Anticommutation bounds for the XY model on a triply bridged pair of tetrahedra

With Pauli matrices X, Y, Z on 8 sites, H is the sum of
4XᵢXⱼ − YᵢYⱼ on i–j = 1–2, 1–3, 1–4, 2–3, 2–4, 2–7, 3–4, 3–6, 4–5, 5–6, 5–7, 5–8, 6–7, 6–8, 7–8
Bound its lowest eigenvalue E₀.

Bounds, including those on the stars' eigenvalues, are rounded outwards (lower ones down, upper ones up). Percentages come from the printed bounds.

The 30 terms alone give E₀ ≥ −15×4 − 15×1 = −75. If strings P anticommute in pairs, (Σ cP)² = Σ c². Split H into such groups, and add up their minima:
  4X₁X₂ − Y₂Y₃ ≥ −√17
  −Y₁Y₂ + 4X₂X₃ ≥ −√17
  4X₁X₃ − Y₁Y₄ ≥ −√17
  −Y₁Y₃ + 4X₃X₄ ≥ −√17
  4X₁X₄ − Y₂Y₄ ≥ −√17
  4X₂X₄ − Y₂Y₇ ≥ −√17
  4X₂X₇ − Y₇Y₈ ≥ −√17
  −Y₃Y₄ + 4X₄X₅ ≥ −√17
  4X₃X₆ − Y₅Y₆ ≥ −√17
  −Y₃Y₆ + 4X₆X₈ ≥ −√17
  −Y₄Y₅ + 4X₅X₈ ≥ −√17
  4X₅X₆ − Y₅Y₇ ≥ −√17
  4X₅X₇ − Y₆Y₇ ≥ −√17
  −Y₅Y₈ + 4X₇X₈ ≥ −√17
  4X₆X₇ − Y₆Y₈ ≥ −√17
So E₀ ≥ −15×√17 ≥ −61.847.

Or split H into stars, each with half of each of one site's bonds. Their lowest eigenvalues are at least −6.106 for {1,8} and −8.085 for {2…7}, so E₀ ≥ −60.722.

From above, take a stabilizer state with X₁X₃ = X₁X₄ = X₂X₃ = X₂X₇ = X₃X₆ = X₄X₅ = X₅X₈ = −1. Then X₂X₄ = X₁X₃·X₁X₄·X₂X₃ = −1, X₅X₇ = X₁X₃·X₁X₄·X₂X₃·X₂X₇·X₄X₅ = −1, X₆X₇ = X₂X₃·X₂X₇·X₃X₆ = −1, X₆X₈ = X₁X₃·X₁X₄·X₃X₆·X₄X₅·X₅X₈ = −1, X₁X₂ = X₁X₃·X₂X₃ = +1 (frustrated), X₃X₄ = X₁X₃·X₁X₄ = +1 (frustrated), X₅X₆ = X₁X₃·X₁X₄·X₃X₆·X₄X₅ = +1 (frustrated) and X₇X₈ = X₁X₃·X₁X₄·X₂X₃·X₂X₇·X₄X₅·X₅X₈ = +1 (frustrated). The other 15 terms average 0, as each anticommutes with one of these (Y₁Y₂ with X₁X₃, Y₁Y₃ with X₁X₄, Y₁Y₄ with X₁X₃, Y₂Y₃ with X₁X₃, Y₂Y₄ with X₁X₄, Y₂Y₇ with X₂X₃, Y₃Y₄ with X₁X₃, Y₃Y₆ with X₁X₃, …). So E₀ ≤ −11×4 + 4×4 = −28.

Diagonalization certifies −30.73712 ≤ E₀ ≤ −30.73711. Relative to that upper bound, the groups are 101% off, the stars 97.6% and the stabilizer state 8.9%. A moment bound minimizes ⟨H⟩ requiring only ⟨O†O⟩ ≥ 0, for O in the span of 1 and:
  the 24 single Paulis (18 moments after symmetry): E₀ ≥ −43.001, 40% off
  the 30 terms, knowing only which anticommute (Lovász): E₀ ≥ −61.847, 101% off
  the terms, with their true products (46 moments): E₀ ≥ −32.595, 6.0% off
  + all strings on a site or bond (156 moments, 0.2 s): E₀ ≥ −31.059, 1.0% off
  + products of touching terms (264 moments, 0.8 s): E₀ ≥ −30.7372, <0.001% off
  + products of any two terms (494 moments, 12 s): E₀ ≥ −30.7372, <0.001% off

Uncertified means of each type of term:
term | Lovász | last relaxation | a ground state
XX | −0.970 | −0.413 | −0.413
YY | 0.243 | 0.396 | 0.396